Exact dimer ground states of a spin-½ chain with two dimers and a lone spin per cell

Each cell n ∈ ℤ has spins aₙ, bₙ, cₙ, dₙ and fₙ of length ½ (ħ = 1), in that order. With Tₙ = aₙ + bₙ and Uₙ = cₙ + dₙ,

H = D + λV, D = Σₙ [0.5 Tₙ² + 0.5 Uₙ²], V = Σₙ [cₙ·Tₙ₊₁ + 2 fₙ·Tₙ₊₁ + cₙ·Tₙ + 2 fₙ·Uₙ].

Singlets on these dimers have energy 0. Bracket the range −λ₋ ≤ λ ≤ λ₊ in which no state is lower.

Bounds are rounded outwards (lower ones down, upper ones up). Percentages come from the printed bounds.

If C is a spin, or a sum of spins, outside a dimer of total spin T, and has length at most ℓ, then −r T²/2 ≤ C·T ≤ ℓ T²/2, with r = 1 for ℓ = ½ and ℓ + 1 otherwise, the triplet being the worst case. H ≥ 0 as long as each dimer's term in D pays for its terms in λV.

For λ > 0, the terms of V, grouped by dimer, obey (cₙ₋₁ + fₙ₋₁ + cₙ)·Tₙ + fₙ₋₁·Tₙ ≥ −(5/2 + 1) Tₙ²/2 and 2 fₙ·Uₙ ≥ −2 Uₙ²/2, so λ₊ ≥ 2/7. H is also the sum of the translates of

0.1 T₁² + 0.4 T₂² + 0.5 U₁² + λ[c₁·T₂ + 2 f₁·T₂ + c₁·T₁ + 2 f₁·U₁],

which on a₁…b₂ first turns negative at |λ| = 0.3631 for total spin ½, 0.3894 for 3/2 and 0.9524 for 5/2 (and no sooner for any other), so λ₊ ≥ 0.363.

Any state with ⟨λV⟩ < 0 wins once |λ| > ⟨D⟩/|⟨V⟩|. Trial states that gained little or nothing are left out. As a product state that repeats every two cells, couple a₁ with b₁ to a singlet, so that ⟨a₁·b₁⟩ = −3/4; likewise c₁ with d₁; likewise f₁ with a₂; likewise b₂ with c₂; likewise d₂ with f₂. Per cell this has ⟨D⟩ = 3/4 and ⟨V⟩ = −15/8, so λ₊ ≤ 2/5. The best state of a finite run, with singlets and unpolarized lone spins elsewhere, gives λ₊ ≤ 0.3834 on f₁…f₂ (total spin 0) and 0.3663 on c₁…f₂ (0). The shares printed above for a₁…b₂ are rounded, so its optimized bound below is higher. Sharing each term among its copies in a cluster, equally or optimally, gives these lower bounds on λ₊:

best cluster tried of each length | equal shares | optimized | short of 0.3663 by | time
c₁…c₂ | 0.316 | 0.316 | 14% | 0.03 s
a₁…b₂ | 0.234 | 0.3639 | 0.66% | 0.03 s
f₁…b₃ | 0.341 | 0.3639 | 0.66% | 0.05 s
d₁…b₃ | 0.341 | 0.3639 | 0.66% | 0.07 s
c₁…b₃ | 0.301 | 0.3659 | 0.11% | 0.2 s
c₁…c₃ | 0.316 | 0.3659 | 0.11% | 0.8 s
c₁…d₃ | 0.317 | 0.3659 | 0.11% | 5 s

So 0.3659 ≤ λ₊ ≤ 0.3663. The lower bound comes from the row c₁…b₃, and the upper from the finite run c₁…f₂, by separate certificates that are not printed.

For λ < 0, the terms of −V, grouped by dimer, obey −(cₙ₋₁ + fₙ₋₁ + cₙ)·Tₙ − fₙ₋₁·Tₙ ≥ −(3/2 + 1/2) Tₙ²/2 and −2 fₙ·Uₙ ≥ −Uₙ²/2, so λ₋ ≥ 1/2. H is also the sum of the translates of

0.5 T₂² + 0.4 U₁² + 0.1 U₂² + λ[c₁·T₂ + 2 f₁·T₂ + c₂·T₂ + 2 f₁·U₁],

which on c₁…d₂ first turns negative at |λ| = 1.0000 for total spin ½, 0.6115 for 3/2, 0.6228 for 5/2 and 0.6667 for 7/2, so λ₋ ≥ 0.611.

As a product state that repeats every cell, point a₁, b₁, c₁, d₁, f₁ up. Per cell this has ⟨D⟩ = 2 and ⟨V⟩ = 3, so λ₋ ≤ 2/3. Finite runs give λ₋ ≤ 0.6489 on c₁…f₂ (total spin 2). Matrix-product states of bond dimension χ give λ₋ ≤ 1.3947/2.2351 ≤ 0.624 (χ = 4) and 1.2737/2.0636 ≤ 0.6173 (χ = 8). The shares printed above for c₁…d₂ are rounded, so its optimized bound below is higher. Clusters give these lower bounds on λ₋:

best cluster tried of each length | equal shares | optimized | short of 0.6173 by | time
c₁…c₂ | 0.587 | 0.587 | 4.9% | 0.03 s
c₁…d₂ | 0.4999 | 0.6142 | 0.50% | 0.04 s
c₁…f₂ | 0.603 | 0.6153 | 0.32% | 0.05 s
b₁…f₂ | 0.603 | 0.6153 | 0.32% | 0.08 s
c₁…b₃ | 0.529 | 0.6154 | 0.31% | 0.3 s
c₁…c₃ | 0.587 | 0.6154 | 0.31% | 1 s
c₁…d₃ | 0.569 | 0.6157 | 0.26% | 4 s

So 0.6157 ≤ λ₋ ≤ 0.6173. The lower bound comes from the row c₁…d₃, and the upper from the state with χ = 8, by separate certificates that are not printed.